Cutting a C₂₄H₁₄ hydrocarbon with one pentagon, four hexagons and one heptagon into fragments: lower bounds in the Hubbard model

The molecule is C₂₄H₁₄, with the SMILES C1=CC=C2C=C3C(=C4C=CC5=CC=CC6=CC=C3C4=C65)C=C2C=C1. Its 24 carbons, numbered in that order, have one π orbital each, and the 29 bonds are 1–2–…–20, 21–22–23–24, 1–24, 4–22, 6–18, 7–21, 8–19, 11–20 and 15–20. The Hamiltonian is H = −t Σ hᵢⱼ + U Σ nᵢ↑nᵢ↓, where hᵢⱼ = Σσ (c†ᵢσ cⱼσ + h.c.) hops along a bond. Here t = 1 and U = 3, so energies are in units of t.

We bound E₀, the lowest energy of this finite lattice model with 24 π electrons, using interacting pieces of at most seven atoms.

Bounds are rounded outwards (lower ones down, upper ones up), unless marked “about”. Gaps and percentages come from the printed numbers.

From above, the best determinant found, which breaks spin symmetry with |n↑ − n↓| up to 0.66, gives −16.215 and a matrix-product state of bond dimension 300 gives E₀ ≤ −18.835, with a hopping energy of −29.6. For a lower bound, put xᵢ = nᵢ − 1 and qᵢ = xᵢ²/2. Since Σxᵢ = 0, the on-site terms equal 3Σqᵢ, and any multiple μΣxᵢ can be subtracted. If H is cut into pieces, E₀ is at least the sum of their lowest eigenvalues, each taken over all electron numbers N and spins S (Anderson's bound).

Start with the stars (an atom and its neighbours). Each term is shared equally among those of the 24 pieces that contain it. Here μ = 0. Like pieces share a row.

piece | how many | N, S | energy ≥
−(1/2)(h₁₂ + h₂₃) + q₁ + q₂ + q₃ | 4 | 3, 1/2 | −0.9101
−(1/2)(h₂₃ + h₃₄) + q₂ + q₃ + (3/4)q₄ | 8 | 3, 1/2 | −0.9389
−(1/2)(h₃₄ + h₄₅ + h₄,₂₂) + q₃ + q₅ + (3/4)(q₄ + q₂₂) | 4 | 4, 1 | −1.2426
−(1/2)(h₄₅ + h₅₆) + (3/4)(q₄ + q₆) + q₅ | 2 | 3, 1/2 | −0.9672
−(1/2)(h₅₆ + h₆₇ + h₆,₁₈) + q₅ + (3/4)(q₆ + q₇ + q₁₈) | 4 | 4, 1 | −1.2667
−(1/2)(h₈,₁₉ + h₁₈,₁₉ + h₁₉,₂₀) + (3/4)(q₈ + q₁₈ + q₁₉ + q₂₀) | 2 | 4, 1 | −1.2903

So E₀ ≥ −4×0.9101 − 8×0.9389 − 4×1.2426 − 2×0.9672 − 4×1.2667 − 2×1.2903 = −25.7038. The pieces' ground states disagree: ⟨h₈₉⟩ is 1.04 in {7, 8, 9, 19} but 1.37 in {8, 9, 10} (the symmetry-averaged trial state has 1.09), and ⟨q₁₉⟩ is 0.101 in {11, 15, 19, 20} but 0.205 in {8, 18, 19, 20} (the trial state has 0.167). Moving a little of a term to the piece where it contributes the higher energy raises the sum.

The next table tunes the shares, then adds a free-electron piece that spans the whole graph (its minimum is −Σ|one-electron levels|), and then lets overlapping pieces trade terms Sᵢ·Sⱼ, xᵢxⱼ and longer hops that cancel in the sum. Each entry has its own tuned μ.

pieces | how many | atoms in each | equal | tuned | free piece | trades | gap/hopping energy | seconds
bonds | 29 | 2 | −42.79 | −42.73 | −29.45 | −29.45 | 36% | 3.6
stars | 24 | 3–4 | −25.71 | −23.01 | −23.00 | −22.83 | 13% | 6.9
connected triples | 44 | 3 | −28.74 | −26.80 | −24.98 | −24.87 | 20% | 13
pentagons, hexagons and heptagons | 6 | 5–7 | −23.78 | −23.35 | −22.69 | −22.45 | 12% | 69
connected sets of four | 78 | 4 | −28.69 | −22.62 | −22.61 | −21.72 | 9.7% | 70
bonds with all their neighbours | 29 | 4–6 | −25.44 | −22.19 | −22.18 | −20.77 | 6.5% | 87

For the bonds with all their neighbours, the three steps remove 49%, 0.2% and 21% of the equal shares' gap. The connected sets of four end above the pentagons, hexagons and heptagons, although the latter have up to seven atoms. Without the free piece, the tuned bonds do worse than simply dropping U, which gives about −33.55.

Here is a whole certificate on the pentagons, hexagons and heptagons, with the shares from the column “free piece” rounded. Here μ = 0. Copies are images under the twofold symmetry of H. A piece's slack is its mean in the symmetry-averaged trial state less its bound.

piece | copies | N, S | energy ≥ | slack
−(h₁₂ + h₁,₂₄ + h₂₃ + h₂₃,₂₄) − 0.8(h₃₄ + h₂₂,₂₃) − 0.7h₄,₂₂ + 3(q₁ + q₂ + q₃ + q₂₃ + q₂₄) + 2(q₄ + q₂₂) | 1 | 7, 1/2 | −4.163 | 0.376
−0.7(h₄₅ + h₅₆ + h₇,₂₁ + h₂₁,₂₂) − 0.1h₄,₂₂ − 0.2h₆₇ + q₄ + q₂₂ + 3(q₅ + q₂₁) + 1.3(q₆ + q₇) | 1 | 6, 0 | −2.282 | 0.497
−0.5(h₆₇ + h₆,₁₈ + h₇₈ + h₈,₁₉ + h₁₈,₁₉) + 1.7(q₆ + q₇) + 1.5(q₈ + q₁₈) + q₁₉ − 0.1x₁₉ | 1 | 6, 0 | −1.642 | 0.672
−0.7(h₈₉ + h₁₀,₁₁) − 0.2h₈,₁₉ − 0.9h₉,₁₀ − 0.4h₁₁,₂₀ − 0.3h₁₉,₂₀ + 1.5q₈ + 3(q₉ + q₁₀) + 1.8q₁₁ + q₁₉ + 1.6q₂₀ | 2 | 6, 0 | −2.108 | 0.542
−0.7(h₁₁,₁₂ + h₁₄,₁₅) − 0.1(h₁₁,₂₀ + h₁₅,₂₀) − (h₁₂,₁₃ + h₁₃,₁₄) + 1.2(q₁₁ + q₁₅) + 3(q₁₂ + q₁₃ + q₁₄) − 0.2q₂₀ | 1 | 6, 0 | −2.616 | 0.309
−0.2(h₃₄ + h₄,₂₂ + h₂₂,₂₃) − 0.3(h₄₅ + h₅₆ + h₆₇ + h₇,₂₁ + h₈₉ + h₈,₁₉ + h₁₀,₁₁ + h₁₁,₁₂ + h₁₄,₁₅ + h₁₅,₁₆ + h₁₇,₁₈ + h₁₈,₁₉ + h₂₁,₂₂) − 0.5(h₆,₁₈ + h₇₈ + h₁₁,₂₀ + h₁₅,₂₀) − 0.1(h₉,₁₀ + h₁₆,₁₇) − 0.4h₁₉,₂₀ + 0.1x₁₉ | 1 | free | −7.924 | 1.070

So E₀ ≥ −4.163 − 2.282 − 1.642 − 2×2.108 − 2.616 − 7.924 = −22.843. The slacks of all copies add up to 4.008, which is this certificate's gap, and 27% of that lies in the piece on {8, 9, 10, 11, 19, 20} and its image. The best entry in the table of all the cuts gives −20.77 ≤ E₀ ≤ −18.835.